An electron in a layer with a Coulomb-like wall potential and an electric field: Temple and Lehmann bounds

In effective atomic units, H = −½ d²/dz² − 0.5/z + z acts in the 1D continuum region 0 < z < 2, with ψ = 0 on both walls. The electric force is 1, towards the left wall. Enclose E, the lowest level.

Bounds, including intermediate ones, are rounded outwards (lower ones down, upper ones up). Gaps and percentages come from the printed numbers.

If E < ρ ≤ E₂, the second level, then (H − E)(H − ρ) ≥ 0. That gives Temple's E ≥ ⟨H⟩ − variance/(ρ − ⟨H⟩) whenever ⟨H⟩ < ρ. The term z is at least 0. Removing the wall at z = 2 lowers every level, to the Coulomb level n = 2, so E₂ ≥ −0.5²/(2·2²) = −0.03125. A share 0.16 of the kinetic energy holds −0.5/z above its level n = 1, −0.125/0.16. The other 0.84 sees the empty cavity, whose second level exceeds 4.934, so E₂ ≥ 0.84·4.934 − 0.125/0.16 ≥ 3.363. The tangent 0.5/z ≤ (3/32)/z² + 2/3 turns the empty cavity's Bessel order 1/2 into 1/4. That function's second positive zero exceeds 5.906, so E₂ ≥ 5.906²/8 − 2/3 ≥ 3.693. Rounding down, take ρ = 3.6.

Put z = 2x and write ψ = f(x). On 0 < x < 1,
  Hf = [−x f″ − (2 − 16x²)f]/(8x).
The measure is dx, and f needs f(0) = 0 and f(1) = 0. The first three basis functions are
  f₁ = x − x²,  Hf₁ = (1/4)x + 2x² − 2x³
  f₂ = x² − x³,  Hf₂ = −1/4 + ½x + (1/4)x² + 2x³ − 2x⁴
  f₃ = x³ − x⁴,  Hf₃ = −(3/4)x + (5/4)x² + (1/4)x³ + 2x⁴ − 2x⁵
i, j | ⟨fᵢ, fⱼ⟩ | ⟨fᵢ, Hfⱼ⟩ | ⟨Hfᵢ, Hfⱼ⟩
1, 1 | 1/30 | 13/240 | 61/560
1, 2 | 1/60 | 53/1680 | 41/448
2, 2 | 1/105 | 41/1680 | 557/5040
1, 3 | 1/105 | 17/840 | 307/4032
2, 3 | 1/168 | 13/720 | 1027/10080
3, 3 | 1/252 | 149/10080 | 269/2464

Alone, f₁ has ⟨H⟩ = 13/8 ≈ 1.625 and variance 0.6272. Subtracting 0.6272/1.975 ≈ 0.318 gives E ≥ 1.307.
The 2×2 secular equation 56ε² − 392ε + 461 = 0 has roots 1.4956 and 5.5045 (rounded up), so E ≤ 1.4956. Lehmann's vector, which maximizes the Temple bound, is near
  f = 2f₁ − f₂ = 2x − 3x² + x³,
  Hf = 1/4 + (15/4)x² − 6x³ + 2x⁴,
with ⟨H⟩ = 193/128 ≈ 1.50781 and variance 0.09108. Subtracting 0.09108/2.092 ≈ 0.04354 gives E ≥ 1.4642.
The 3×3 secular equation 24ε³ − 471ε² + 2293ε − 2456 = 0 has roots 1.4955, 5.3580 and 12.772 (rounded up), so E ≤ 1.4955. Lehmann's vector is near
  f = 4f₁ − f₂ − f₃ = 4x − 5x² + x⁴,
  Hf = 1/4 + (5/4)x + (13/2)x² − (41/4)x³ + 2x⁵,
with ⟨H⟩ = 5319/3520 ≈ 1.51108 and variance 0.07927. Subtracting 0.07927/2.089 ≈ 0.03795 gives E ≥ 1.4731.

More polynomials close the gap, which is given relative to Δ = E₂ − E ≈ 3.67:
functions | Ritz upper | Temple with Ritz's vector | Lehmann lower | gap/Δ | seconds
1 | 1.63 | 1.30 | 1.30 | 0.090 | 0.002
2 | 1.496 | 1.447 | 1.465 | 0.0084 | 0.003
3 | 1.496 | 1.449 | 1.473 | 0.0063 | 0.003
4 | 1.4933 | 1.4906 | 1.4919 | 3.8e-4 | 0.004
6 | 1.4931400 | 1.4931225 | 1.4931322 | 2.1e-6 | 0.008
8 | 1.49313976298 | 1.49313976096 | 1.49313976225 | 2.0e-10 | 0.01

The lower bound that each floor gives, with three functions (the last is min Hψ/ψ for a polynomial with one node):
floor | ρ | Lehmann
free atom | −0.03125 | no bound
shared kinetic energy | 3.363 | 1.4691
inverse-square tangent | 3.693 | 1.4750
local energy | 5.16 | 1.4928
At ρ = 3.6, raising the lower bound from 1.473 to 1.49313976225 closes 88% of the 3-function gap.

Local-energy bounds on the same level as the outer wall moves:
outer wall's z | lower | upper
1.4 | 2.2785 | 2.2786
1.8 | 1.6404 | 1.6405
2 | 1.4931 | 1.4932
2.6 | 1.3168 | 1.3169